Choosing N-representability conditions beyond P, Q and G: 4 electrons in 5 orbitals of the cation C[C+](F)F with its C1–C2 bond stretched to 2.25 Å

The cation C₂H₃F₂⁺ (SMILES C[C+](F)F, with its heavy atoms numbered from the left), with its C1–C2 bond stretched from 1.41 to 2.25 Å. Bond lengths in Å: C1–H7 1.09. We keep 4 electrons in 5 localized RHF/6-31G orbitals, and freeze the other 28. Filled in the mean field: 1 = σ(C1–C2), 2 = σ(C1–H7). Empty: 3 = p(C2), 4 = σ*(C1–H7), 5 = σ*(C1–C2).

H = Σ h_pq E_pq + ½ Σ (pq|rs)(E_pq E_rs − δ_qr E_ps), where E_pq = a_p†a_q + b_p†b_q, and a and b annihilate up and down electrons. Our bounds are for this finite model, defined by these rounded integrals, with h_pq = h_qp, (pq|rs) = (qp|rs) = (rs|pq) and all others zero. All energies are in millihartree.
h11 = −2058, h22 = −2239, h33 = −1476, h44 = −1322, h55 = −1778, h12 = −43, h14 = −19, h15 = −55, h24 = −99, h25 = −47, h45 = −87
(11|11) = 609, (11|22) = 284, (11|33) = 495, (11|44) = 269, (11|55) = 427, (22|22) = 700, (22|33) = 198, (22|44) = 639, (22|55) = 467, (33|33) = 576, (33|44) = 190, (33|55) = 310, (44|44) = 643, (44|55) = 437, (55|55) = 568
(12|12) = 7, (13|13) = 64, (14|14) = 5, (15|15) = 103, (24|24) = 157, (25|25) = 38, (35|35) = 14, (45|45) = 25
(11|12) = 13, (11|14) = −10, (11|15) = −107, (11|24) = 45, (11|25) = 27, (11|45) = 15, (22|12) = −6, (22|14) = 20, (22|15) = 89, (22|24) = 13, (22|25) = −5, (22|45) = 3, (33|12) = 6, (33|14) = −11, (33|15) = −121, (33|24) = 21, (33|25) = 16, (33|45) = 11, (44|12) = −8, (44|14) = 20, (44|15) = 81, (44|24) = −35, (44|25) = −6, (44|45) = −1, (55|12) = 10, (55|14) = 1, (55|15) = 62, (55|24) = 110, (55|25) = 16
(12|14) = 3, (12|15) = 2, (12|24) = 11, (12|25) = 15, (12|45) = 10, (13|23) = −1, (13|34) = −3, (13|35) = −29, (14|15) = 8, (14|24) = −8, (14|25) = 8, (14|45) = 9, (15|24) = 29, (15|45) = −4, (24|25) = 10, (24|45) = −2, (25|45) = 27, (34|35) = 1

How cheaply can we bound the energy E of the lowest singlet to within 0.07? The variational 2-RDM (two-electron reduced density matrix) lower bound, or bootstrap, is a semidefinite program. Its unknowns are the one- and two-body moments (expectation values), and it minimizes ⟨H⟩ under conditions that the true state meets. The moments that it finds, the minimizer, need not be those of any state. They can be taken real, and averaged over spin rotations and the changes of orbitals' signs that leave H unchanged. We start with the sum rules ⟨N⟩ = 4, ⟨E_pq N⟩ = 4⟨E_pq⟩ and ⟨S²⟩ = 0, and with ⟨O†O⟩ ≥ 0 for every O that removes two electrons (the P condition), adds two (Q) or moves one (G). At each step we try further conditions, going on to larger ones, up to a limit, if none gains much. We shortlist them by their results, and from that list keep the cheapest that meets the target, or else the cheapest that gains at least two thirds as much as the best.

For orbital 1, say, α1 = a1†a1, β1 = b1†b1, α1′ = 1 − α1, n1 = E11, m1 = 2 − n1, S1 is its spin, and z1, s1 and d1 project on zero, single and double occupation. A configuration lists the number of electrons in each orbital. The upper bound comes from a trial state, here the lowest singlet eigenvector, at −6195.004. Its main configurations, with their weights rounded down, are 22000 97.3%, 02002 0.84%, 20020 0.80%, 02200 0.55%, 12001 0.12%, 11011 0.10%. Numbers are computed in floating point unless they are called proved. Proved bounds are rounded outwards. Unproved energies and gains can be off by 1 in their last digit, as we round them so that they add up. Working uses the printed numbers, an expectation value given without working uses the unrounded moments, and a 0 may be a small number rounded.

Step 1. P, Q and G give −6197.103, which leaves a gap of 2.099. We show a few of the moments, rounded, in units of 10⁻⁵. We mostly pick ones that differ a lot from the trial state's, or that a test below depends on.
moment | meaning | trial state | minimizer
d5 | σ*(C1–C2) doubly occupied | 954 | 1148
m1m2 | holes in σ(C1–C2) times holes in σ(C1–H7) | 194 | 2029
m2n5 | holes in σ(C1–H7) times electrons in σ*(C1–C2) | 593 | 2016
n3n5 | electrons in p(C2) times electrons in σ*(C1–C2) | 5 | 1026
S1·S5 | spin correlation of σ(C1–C2) and σ*(C1–C2) | −159 | −238
S2·S5 | spin correlation of σ(C1–H7) and σ*(C1–C2) | 26 | 135
E51 | an electron from σ(C1–C2) to σ*(C1–C2) | 4603 | 4713
Against the trial state, the minimizer changes the terms of H that move no electrons by +4.09. Among the others, it saves most on moving an electron from σ(C1–C2) to σ*(C1–C2) (−1.75), then a pair from σ(C1–H7) to σ*(C1–C2) (−0.98), then a pair from σ(C1–C2) to σ*(C1–C2) (−0.94).
With K = n3 + n4 + n5 electrons excited, ⟨K(K − 1)⟩/⟨K⟩ would be 1 for double excitations alone. It is 1.00 in the trial state and 1.51 in the minimizer, whose excitations come in larger bunches.

To find the numbered tests, we scan thousands of simple inequalities at the minimizer, and pick a few that it breaks, favouring short ones with a large estimated gain. For contrast, we sometimes add one that it meets.

Erdahl's T2 condition is ⟨O†O + OO†⟩ ≥ 0 for any sum O of products of a creator followed by two annihilators. The three-body terms cancel.
(1) This tests the amplitude for moving an electron from σ(C1–C2) to σ*(C1–C2) with the T2 operators u = b5†a1a5, v = b2†a2a5 and w = b4†a1a4, writing (u,v) for ⟨u†v + vu†⟩.
(u,u) = ⟨α1α5β5′ + α1′α5′β5⟩ = ⟨½ n5 − d5 + ⅔ S1·S5⟩ = ½(2604) − 1148 + ⅔(−238) ≈ −4.7, which is already impossible
(v,v) = ⟨α2β2′α5 + α2′β2α5′⟩ = ⟨½ m2 − z2 + ⅔ S2·S5⟩ = ½(2553) − 1089 + ⅔(135) = 277.5
(w,w) = ⟨α1α4β4′ + α1′α4′β4⟩ = ⟨½ n4 − d4 + ⅔ S1·S4⟩ = ½(1931) − 863 + ⅔(110) ≈ 176
(u,v) = ⟨−a2†b5†b2a1⟩ = ⟨⅙ E51m2 − ⅓ E52E21⟩ = ⅙(444) − ⅓(−119) ≈ 114
(u,w) = ⟨−a4†b5†b4a5⟩ = ⟨⅔ S4·S5⟩ = ⅔(−98) ≈ −65
(v,w) = 0
For O = 3u − v + w, (O,O) = 9(−4.7) + 277.5 + 176 − 6(114) + 6(−65) − 2(0) ≈ −663, which is impossible. The trial state gives 140.

(2) W = S1·S5 − S2·S5 vanishes unless σ*(C1–C2) has an unpaired electron. If only orbital 1 has one too, W ≥ −¾, and if only 2 has, W ≥ −¼. If both have, W is 0 in the quartet and ±½√3 in the doublets. So, rounding down, W ≥ −⅞ s5.
⟨⅞ s5 + S1·S5 − S2·S5⟩ = ⅞(307) + (−238) − 135 ≈ −104, which is impossible. The trial state gives 69. Mixing in 104/173 ≈ 60% of the trial state would repair it, so alone it can close at most that much of the gap.

(3) An odd number of electrons in σ(C1–H7), σ*(C1–H7) and σ*(C1–C2) leaves a net spin. With Y = m2 − n4 − n5 + 1 and T = S2 − S4 − S5, Y + 2Tz is odd, so its square is at least 1, and averaging over rotations gives 3Y² + 4T² ≥ 3.
⟨Y²⟩ = ⟨1 + 3 m2 − n4 − n5 + 2 z2 + 2 d4 + 2 d5 − 2 m2n4 − 2 m2n5 + 2 n4n5⟩ = 100000 + 3(2553) − 1931 − 2604 + 2(1089) + 2(863) + 2(1148) − 2(3750) − 2(2016) + 2(732) = 99256
⟨T²⟩ = ⟨¾ s2 + ¾ s4 + ¾ s5 − 2 S2·S4 − 2 S2·S5 + 2 S4·S5⟩ = ¾(376) + ¾(205) + ¾(307) − 2(−64) − 2(135) + 2(−98) = 328
⟨3Y² + 4T² − 3⟩ = 3(99256) + 4(328) − 300000 = −920, which is impossible. The trial state gives 773.

T1 is like T2, but for products of three annihilators. T2′ extends T2 by letting each of its two squares add its own single annihilators, on any of the same orbitals, to O. Three sets in braces give the orbitals for each of O's three factors. We can ask that a few orbitals have a positive reduced density matrix, with only the electron numbers and spins that the other orbitals can complete. Its higher moments are new unknowns, shared with any other condition on those orbitals.
A condition's cost is its number of Lagrange multipliers: one for an equation or inequality, and r(r + 1)/2 for each spin block with r rows, which makes 1000 for P, Q and G. Its least eigenvalue is that of its matrix at the current minimizer, in the moments' units, with a row for each distinct product of operators. Its gain is the rise in the bound when we add it and solve again. A density matrix has a row for each allowed state. Higher moments are chosen to make the least eigenvalue as large as possible, even where kept conditions share them.
To search for good orbitals for a type of condition, we estimate the gains of many choices, solve with up to three of the most promising, and list the best. Other candidates may just take the orbitals of a numbered test. In all we solve with 14 conditions, and list 8.
condition | cost | least eigenvalue | gain
(2) alone | 1 | – | 0.068
(1) with any coefficients | 6 | −61 | 0.180
density matrix of {2,5} | 15 | −36 | 0.086
density matrix of {2,4,5} | 91 | −18 | 0.675
density matrix of {1,2,5} | 91 | −40 | 0.828
T2′ on {1,5}†{2}{4,5} | 146 | −153 | 0.236
T2 on {1,5}†{2,4}{2,4,5} | 157 | −203 | 0.420
T1 on {2,4}{1,2,5}{1,4,5} | 181 | −282 | 1.124
We keep the density matrix of {1,2,5}, and the gap falls to 1.271.

Step 2. The unit is now 10⁻⁴.
moment | meaning | trial state | minimizer
m1m2 | holes in σ(C1–C2) times holes in σ(C1–H7) | 19 | 128
m1n3 | holes in σ(C1–C2) times electrons in p(C2) | 225 | 281
m2n3 | holes in σ(C1–H7) times electrons in p(C2) | 3 | 71
S2·S3 | spin correlation of σ(C1–H7) and p(C2) | 0 | −16
E51 | an electron from σ(C1–C2) to σ*(C1–C2) | 460 | 477
⟨K(K − 1)⟩/⟨K⟩ is 1.30, against 1.00 in the trial state.

(4) This tests the amplitude for moving a pair from σ(C1–C2) to σ*(C1–C2) with the T1 operators u = a1b1a3, v = b1a3a5 and w = a3a5b5.
(u,u) = ⟨α1β1α3 + α1′β1′α3′⟩ = ⟨½ n3 + z1 − ½ m1n3⟩ = 86
(v,v) = ⟨β1α3α5 + β1′α3′α5′⟩ = ⟨½ m1 − ¼ m1n3 − ¼ m1n5 + ¼ n3n5 − ⅓ S1·S3 − ⅓ S1·S5 + ⅓ S3·S5⟩ = 12
(w,w) = ⟨α3α5β5 + α3′α5′β5′⟩ = ⟨1 − ½ n3 − n5 + d5 + ½ n3n5⟩ = 9803
(u,v) = ⟨−a5†a1β1′ + a5†a1α3⟩ = ⟨−½ E51m1 + ⅙ E51n3 − ⅙ E31E53⟩ = 37
(u,w) = ⟨a5†b5†b1a1⟩ = ⟨½ E51²⟩ = −937
(v,w) = ⟨−b5†b1 + b5†b1α3 + b5†b1α5⟩ = ⟨−½ E51 + ½ E51n5 + ⅓ E51n3 + ⅙ E31E53⟩ = −263
For O = 14u − 11v + w, (O,O) = 196(86) + 121(12) + 9803 − 308(37) + 28(−937) − 22(−263) = −3735, which is impossible. The trial state gives 559.

(5) The spin of σ(C1–H7) can couple to p(C2) only while that holds one electron, and S2·S3 is −¾ in a singlet and ¼ in a triplet. So S2·S3 ≥ −¾ s3.
⟨¾ s3 + S2·S3⟩ = ¾(16) + (−16) = −4, which is impossible. The trial state gives 0.

The Brillouin conditions are ⟨[H, E_pq]⟩ = 0, which holds in any eigenstate.
We solve with 12 conditions, and list 8.
condition | cost | least eigenvalue | gain
(5) alone | 1 | – | 0.030
(4) alone | 1 | – | 0.316
Brillouin conditions | 10 | – | 0.007
density matrix of {2,3} | 15 | −0.66 | 0.030
(5) for every choice of orbitals | 20 | – | 0.030
T1 on {3}{1,5}{1,2,5} | 42 | −16 | 0.375
(4) for every choice of orbitals | 60 | – | 0.316
T2 on {4,5}†{1,5}{2,4} | 172 | −7.0 | 0.179
We keep (4) alone, and the gap falls to 0.955.

Step 3. The unit is now 10⁻⁵.
moment | meaning | trial state | minimizer
d3 | p(C2) doubly occupied | 565 | 603
m1m2 | holes in σ(C1–C2) times holes in σ(C1–H7) | 194 | 1021
m2n3 | holes in σ(C1–H7) times electrons in p(C2) | 31 | 498
S3·S4 | spin correlation of p(C2) and σ*(C1–H7) | 0 | 33
E41E52 | electrons from σ(C1–C2) to σ*(C1–H7) and from σ(C1–H7) to σ*(C1–C2) | 321 | −1818
⟨K(K − 1)⟩/⟨K⟩ is 1.27, against 1.00 in the trial state.

(6) The spin of σ*(C1–H7) can couple to p(C2) only while that holds one electron. So S3·S4 ≤ ¼ s3.
⟨¼ s3 − S3·S4⟩ = ¼(49) − 33 = −20.75, which is impossible. The trial state gives 0.

We solve with 9 conditions, and list 6.
condition | cost | least eigenvalue | gain
density matrix of {3,4} | 15 | −10 | 0.012
(6) for every choice of orbitals | 20 | – | 0.012
T1 on {3}{1,5}{1,2,5} | 42 | −29 | 0.059
T2 on {4,5}†{2}{4,5} | 46 | −26 | 0.021
T2′ on {4,5}†{4}{1,2,4} | 181 | −45 | 0.087
T1 on {4,5}{1,2,4}{1,2,5} | 181 | −142 | 0.474
The last addition has cut the gain of T1 on {3}{1,5}{1,2,5} from 0.375 to 0.059. We keep T1 on {4,5}{1,2,4}{1,2,5}, and the gap falls to 0.481.

Step 4.
moment | meaning | trial state | minimizer
d4 | σ*(C1–H7) doubly occupied | 821 | 834
m1m2 | holes in σ(C1–C2) times holes in σ(C1–H7) | 194 | 863
m2n3 | holes in σ(C1–H7) times electrons in p(C2) | 31 | 584
S4·S5 | spin correlation of σ*(C1–H7) and σ*(C1–C2) | −86 | −116
E41E52 | electrons from σ(C1–C2) to σ*(C1–H7) and from σ(C1–H7) to σ*(C1–C2) | 321 | −291
Against the trial state, the minimizer changes the terms of H that move no electrons by +1.23. Among the others, it saves most on moving two electrons from σ(C1–C2) and σ(C1–H7) to σ*(C1–H7) and σ*(C1–C2) (−0.36), then an electron from σ(C1–C2) to σ*(C1–C2) (−0.28), then a pair from σ(C1–C2) to σ*(C1–C2) (−0.27).
⟨K(K − 1)⟩/⟨K⟩ is 1.24, against 1.00 in the trial state.

(7) This tests the amplitude for moving an electron from σ(C1–H7) to σ*(C1–H7) with the T2 operators u = b4†a4a5, v = b2†a2a5 and w = b4†a2a5.
(u,u) = ⟨α4β4′α5 + α4′β4α5′⟩ = ⟨½ n4 − d4 + ⅔ S4·S5⟩ = 17
(v,v) = ⟨α2β2′α5 + α2′β2α5′⟩ = ⟨½ m2 − z2 + ⅔ S2·S5⟩ = 116
(w,w) = ⟨α2β4′α5 + α2′β4α5′⟩ = ⟨½ n5 + ¼ m2n4 − ¼ m2n5 − ¼ n4n5 + ⅓ S2·S4 + ⅓ S2·S5 + ⅓ S4·S5⟩ = 1690
(u,v) = ⟨−a2†b4†b2a4⟩ = ⟨⅔ S2·S4⟩ = −52
(u,w) = ⟨−a4†a2β4 + a4†a2α5⟩ = ⟨−½ E42n4 + ⅙ E42n5 − ⅙ E52E45⟩ = −157
(v,w) = ⟨b4†b2α2′ − b4†b2α5⟩ = ⟨½ E42m2 − ⅓ E42n5 − ⅙ E52E45⟩ = 190
For O = 19u + 7v + w, (O,O) = 361(17) + 49(116) + 1690 + 266(−52) + 38(−157) + 14(190) = −3627, which is impossible. The trial state gives 1066.

(8) An orbital that is empty or doubly occupied acts as a spin ½ (Anderson's pseudospin), which adding a pair flips. W = ¼[(n3 − 1)(n5 − 1) + (E35² + E53²)] is a product of the pseudospins of p(C2) and σ*(C1–C2). It is ¼ or −¾ if neither is singly occupied, and otherwise 0. So W ≤ ¼(1 − s5).
⟨¼(1 − s5) − W⟩ = ⟨¼ n3 + ½ d5 − ¼ n3n5 − ½ E53²⟩ = ¼(1228) + ½(986) − ¼(253) − ½(1410) ≈ 32, so it holds. The trial state gives 71.

We solve with 8 conditions, and list 6.
condition | cost | least eigenvalue | gain
(7) with any coefficients | 6 | −8.7 | 0.016
T1 on {3}{1,5}{1,4,5} | 42 | −45 | 0.161
(7) for every choice of orbitals | 60 | – | 0.016
density matrix of {1,3,5} | 91 | −5.6 | 0.180
T2′ on {3}†{3,4}{3,5} | 97 | −62 | 0.015
T2′ on {4,5}†{4}{1,2,4} | 181 | −6.1 | 0.004
We keep T1 on {3}{1,5}{1,4,5}, and the gap falls to 0.320.

Step 5. The unit is now 10⁻⁴.
moment | meaning | trial state | minimizer
d3 | p(C2) doubly occupied | 56 | 59
m1m2 | holes in σ(C1–C2) times holes in σ(C1–H7) | 19 | 86
m2n3 | holes in σ(C1–H7) times electrons in p(C2) | 3 | 63
S3·S4 | spin correlation of p(C2) and σ*(C1–H7) | 0 | 3
E41E52 | electrons from σ(C1–C2) to σ*(C1–H7) and from σ(C1–H7) to σ*(C1–C2) | 32 | −38
⟨K(K − 1)⟩/⟨K⟩ is 1.25, against 1.00 in the trial state.

(9) W = S2·S3 − 2 S3·S4 vanishes unless p(C2) has an unpaired electron. If only orbital 2 has one too, W ≥ −¾, and if only 4 has, W ≥ −½. If both have, W is −¼ in the quartet and ¼ ± ½√7 in the doublets. So, rounding down, W ≥ −(9/8) s3.
⟨(9/8) s3 + S2·S3 − 2 S3·S4⟩ = (9/8)(2) + (−4) − 2(3) = −7.75, which is impossible. The trial state gives 0.

Braces limit O to some orbitals.
We solve with 15 conditions, and list 7.
condition | cost | least eigenvalue | gain
(9) alone | 1 | – | 0.025
T2′ on {3}†{3}{4} | 22 | −3.1 | 0.018
density matrix of {2,4,5} | 91 | −0.18 | 0.096
T1 on {3}{1,5}{1,2,4,5} | 93 | −4.3 | 0.046
T1 on {1,2,3,5} | 220 | −3.4 | 0.021
density matrices of {1,3,4}, {2,3,4} and {2,4,5} | 273 | −1.1 | 0.118
T2′ on {1,4}†{1,5}{2,4} | 336 | −4.9 | 0.091
We keep the density matrix of {2,4,5}, and the gap falls to 0.224.

Step 6. The unit is now 10⁻⁵.
moment | meaning | trial state | minimizer
d3 | p(C2) doubly occupied | 565 | 577
m1m2 | holes in σ(C1–C2) times holes in σ(C1–H7) | 194 | 583
m2n3 | holes in σ(C1–H7) times electrons in p(C2) | 31 | 373
S2·S3 | spin correlation of σ(C1–H7) and p(C2) | 0 | −9
E51E42 | electrons from σ(C1–C2) to σ*(C1–C2) and from σ(C1–H7) to σ*(C1–H7) | −5811 | −6099
⟨K(K − 1)⟩/⟨K⟩ is 1.15, against 1.00 in the trial state.

(10) This tests the amplitude for moving an electron from σ(C1–C2) to σ(C1–H7) with the T2 operators u = b3†a2a3 and v = b3†a1a3.
(u,u) = ⟨α2α3β3′ + α2′α3′β3⟩ = ⟨½ n3 − d3 + ⅔ S2·S3⟩ = ½(1166) − 577 + ⅔(−9) = 0
(v,v) = ⟨α1α3β3′ + α1′α3′β3⟩ = ⟨½ n3 − d3 + ⅔ S1·S3⟩ = ½(1166) − 577 + ⅔(−1) ≈ 5.3
(u,v) = ⟨a2†a1α3 − a2†a1β3⟩ = ⟨−⅙ E21n3 − ⅓ E31E23⟩ = −⅙(96) − ⅓(−66) = 6
For O = 2u − v, (O,O) = 4(0) + 5.3 − 4(6) = −18.7, which is impossible. The trial state gives 0.

Doublet or quartet limits O to that spin.
We solve with 15 conditions, and list 10.
condition | cost | least eigenvalue | gain
(10) for every choice of orbitals | 60 | – | 0.003
T2 on {1}†{2,4}{1,4,5} | 81 | −26 | 0.039
density matrix of {1,3,5} | 91 | −2.0 | 0.048
T1 on {1,2,4,5} | 220 | −8.6 | 0.013
density matrices of {1,3,4}, {2,3,4} and {2,4,5} | 273 | −5.0 | 0.022
density matrices of {1,2,3}, {1,3,5} and {2,3,5} | 273 | −8.3 | 0.066
density matrices of {1,2,3}, {1,3,5}, {2,3,5} and {3,4,5} | 364 | −8.3 | 0.066
quartet T2 on {1,2,5}†{1,3,4,5}{2,3,4,5} | 465 | −39 | 0.116
density matrix of {1,2,4,5} | 475 | −5.8 | 0.207
all of T1 | 875 | −39 | 0.094
We keep the density matrix of {1,2,4,5}, and the gap falls to 0.017.

These six additions cost 881, and meet the target. Leaving out each addition in turn would lose 0.000, 0.000, 0.000, 0.000, 0.000 and 0.207. So T1 on {4,5}{1,2,4}{1,2,5}, the costliest that the target can spare, could now be dropped, which would save 181 and leave a gap of 0.017. For comparison, P, Q and G would leave 0.210 with all of T1 at a cost of 875, or 0.001 with all of T2′ at a cost of 10455.

For the conditions that we kept, the Lagrange multipliers write H as a constant plus terms with nonnegative expectation values (a sum-of-squares certificate, too long to print). Rounding them and the trial state, checking in exact arithmetic and rounding the result outwards proves −6195.022 ≤ E ≤ −6195.004.
Evaluating the certificate in the trial state shows where the remaining gap is, rounded so as to add up: 0.005 in P, 0.005 in G, 0.002 in the density matrix of {1,2,5} and 0.005 in the density matrix of {1,2,4,5}. The other conditions have under 0.001 each.